Anticommutation bounds for the Kitaev model in a field on a 12-site fragment of the triangular lattice

With Pauli matrices X, Y, Z on 12 sites, H is the sum of
−XᵢXⱼ on i–j = 1–3, 4–7, 6–9
−YᵢYⱼ on i–j = 1–2, 3–6, 4–5, 7–10, 8–9, 11–12
−2ZᵢZⱼ on i–j = 2–4, 6–7, 9–11, 10–12
−Zᵢ on every site
Bound its lowest eigenvalue E₀.

Bounds, including those on the stars' eigenvalues, are rounded outwards (lower ones down, upper ones up). Percentages come from the printed bounds.

The 25 terms alone give E₀ ≥ −21×1 − 4×2 = −29. If strings P anticommute in pairs, (Σ cP)² = Σ c². Split H into such groups, and add up their minima:
  −X₁X₃ − Y₃Y₆ − Z₃ ≥ −√3
  −X₄X₇ − Y₇Y₁₀ − 2Z₆Z₇ ≥ −√6
  −X₆X₉ − Y₈Y₉ − 2Z₉Z₁₁ ≥ −√6
  −Y₁Y₂ − 2Z₂Z₄ ≥ −√5
  −Y₄Y₅ − Z₅ ≥ −√2
  −Y₁₁Y₁₂ − 2Z₁₀Z₁₂ ≥ −√5
  the 10 terms left, one by one, ≥ −10
So E₀ ≥ −√3 − 2×√6 − 2×√5 − √2 − 10×1 ≥ −22.518.

Halving some terms between two groups does better:
  −0.5X₁X₃ − 0.5Y₁Y₂ − Z₁ ≥ −√1.5
  −0.5X₁X₃ − 0.5Y₃Y₆ − Z₃ ≥ −√1.5
  −0.5X₄X₇ − 0.5Y₄Y₅ − 2Z₂Z₄ ≥ −√4.5
  −0.5X₄X₇ − 0.5Y₇Y₁₀ − 2Z₆Z₇ ≥ −√4.5
  −0.5X₆X₉ − 0.5Y₃Y₆ − Z₆ ≥ −√1.5
  −0.5X₆X₉ − 0.5Y₈Y₉ − 2Z₉Z₁₁ ≥ −√4.5
  −0.5Y₁Y₂ − Z₂ ≥ −√1.25
  −0.5Y₄Y₅ − Z₅ ≥ −√1.25
  −0.5Y₇Y₁₀ − Z₁₀ ≥ −√1.25
  −0.5Y₈Y₉ − Z₉ ≥ −√1.25
  −0.5Y₁₁Y₁₂ − 2Z₁₀Z₁₂ ≥ −√4.25
  −0.5Y₁₁Y₁₂ − Z₁₁ ≥ −√1.25
  the 4 terms left, one by one, ≥ −4
So E₀ ≥ −3×√1.5 − 3×√4.5 − 5×√1.25 − √4.25 − 4×1 ≥ −21.690.

Or split H into stars, each with the field on a site and half of each of its bonds. Their lowest eigenvalues are at least −1.225 for {1,3}, −2.062 for {2,10,11,12}, −2.122 for {4,6,7,9} and −1.119 for {5,8}, so E₀ ≥ −21.424.

From above, take a stabilizer state with Z₁ = Z₂ = Z₃ = Z₄ = Z₅ = Z₆ = Z₇ = Z₈ = Z₉ = Z₁₀ = Z₁₁ = Z₁₂ = +1. Then Z₂Z₄ = Z₂·Z₄ = +1, Z₆Z₇ = Z₆·Z₇ = +1, Z₉Z₁₁ = Z₉·Z₁₁ = +1 and Z₁₀Z₁₂ = Z₁₀·Z₁₂ = +1. The other 9 terms average 0, as each anticommutes with one of these (X₁X₃ with Z₁, X₄X₇ with Z₄, X₆X₉ with Z₆, Y₁Y₂ with Z₁, Y₃Y₆ with Z₃, Y₄Y₅ with Z₄, Y₇Y₁₀ with Z₇, Y₈Y₉ with Z₈, …). So E₀ ≤ −4×2 − 12×1 = −20.

A Lanczos vector on 4096 states certifies E₀ ≤ −21.04727. Relative to that upper bound, the groups are 3.1% off, the stars 1.8% and the stabilizer state 5.0%. A moment bound minimizes ⟨H⟩ requiring only ⟨O†O⟩ ≥ 0, for O in the span of 1 and:
  the 36 single Paulis (122 moments after symmetry): E₀ ≥ −22.106, 5.0% off
  the 25 terms, knowing only which anticommute (Lovász): E₀ ≥ −21.321, 1.3% off
  the terms, with their true products (277 moments): E₀ ≥ −21.142, 0.45% off
  + all strings on a site or bond (1112 moments, 0.7 s): E₀ ≥ −21.0496, 0.011% off
  + products of touching terms (1417 moments, 1 s): E₀ ≥ −21.04751, 0.0011% off

Uncertified means of each type of term:
term | Lovász | last relaxation | a ground state
XX | 0.275 | 0.248 | 0.248
YY | 0.285 | 0.215 | 0.215
ZZ | 0.947 | 0.945 | 0.945
Z | 0.934 | 0.955 | 0.955